Bazley's matrices for the lowest S state of two particles of masses 3/2 and 1 around a charge 6

In the continuum, with a fixed nucleus, in units of 1/6 bohr and 36 hartree,
H = p₁²/3 + p₂²/2 − 1/r₁ − 1/r₂ + 1/(6r₁₂).
Bound E, the bottom of the spectrum with L = 0 and even parity.

Final and intermediate bounds are rounded outwards (lower ones down, upper ones up), with their coefficients rounded in the safe direction. Gaps come from the printed bounds.

1. No repulsion. The lowest S levels Eₖ are −5/4 (1s1s), −7/8 (1s2s), −29/36 (1s3s) and −25/32 (1s4s), with the continuum at −3/4, so E ≥ −1.25. The radial functions, before normalizing, are
1s of particle 1: e^(−3r/2); 1s of particle 2: e^(−r); 2s of particle 2: (2 − r)e^(−r/2); 3s of particle 2: (27 − 18r + 2r²)e^(−r/3).

2. The matrix B of r₁₂. With x < y the two radii, r₁₂'s Legendre series contains (x²/(3y) + y)P₀. Call the radial integrals Dₖ. For example, particle 1's 1s cloud, spherically averaged, lies at a mean distance r + 4/(9r) − (4/(9r) + 1/3)e^(−3r) from a point at radius r.
B₁₁ = D₀ = 1.852
B₁₂ = D₀ ≈ −0.496624
B₂₂ = D₀ ≈ 6.10059
B₁₃ = D₀ ≈ −0.212197
B₂₃ = D₀ ≈ −1.82474
B₃₃ = D₀ ≈ 13.5463

3. Projecting the repulsion. On any span of these states, 1/(6r₁₂) ≥ B⁻¹/6 by Cauchy–Schwarz, while states outside it keep at least the next bare level. With 1s1s alone, B₁₁ = 1.852 gives E ≥ min(−5/4 + 1/(6·1.852), −7/8) = −6445/5556 ≥ −1.16001.
For more states, let M = 6B + diag(1/(Eₖ − e)). By Sylvester's law of inertia, the projected operator has as many levels below e as there are Eₖ < e, less the number of M's negative pivots. Each M below comes from the rounded B, and its pivots have the same signs with the exact B.
With 1s2s added, at e = −1.15819, above one bare level, M ≈ [0.21994, −2.979744; −2.979744, 40.13474] has pivots 0.22, −0.23. So E ≥ −1.15819.
With 1s3s added, at e = −1.15773, above one bare level, M ≈ [0.27424, −2.979744, −1.273182; −2.979744, 40.14048, −10.94844; −1.273182, −10.94844, 84.1173] has pivots 0.27, 7.76, −0.89. So E ≥ −1.15773.
Likewise, at e = −0.84590, above two bare levels, M ≈ [8.63737, −2.979744, −1.273182; −2.979744, 2.23928, −10.94844; −1.273182, −10.94844, 106.0644] has pivots 8.64, 1.21, −1.18, so the second S level is at least −0.84590.

4. A trial state. Couple the orbitals e^(−8r) (s) and e^(−5r) (s), which have ⟨p²⟩ = 64 and 25, and ⟨1/r⟩ = 8 and 5.
The first has the potential 1/r − (1/r + 8)e^(−16r), which over the second's radial density 500r²e^(−10r) gives F⁰ ≈ 5 − 0.73964 − 0.45517 = 3.80519.
Multiplying the exponents by t gives ⟨H⟩ ≤ 33.83334t² − 12.36580t, whose minimum at t ≈ 0.1827 proves E ≤ −1.12989.

Result: −1.15773 ≤ E ≤ −1.12989. Relative to the trial energy's rise above step 1, 0.12011, the gaps are 25.1% (one state), 23.6% (two states) and 23.2% (three states). A large basis gives −1.13161 (uncertified), 0.02612 above the lower bound and 0.00172 below the upper. Removing the outer particle within this sector takes between 13.6 and 14.7 hartrees.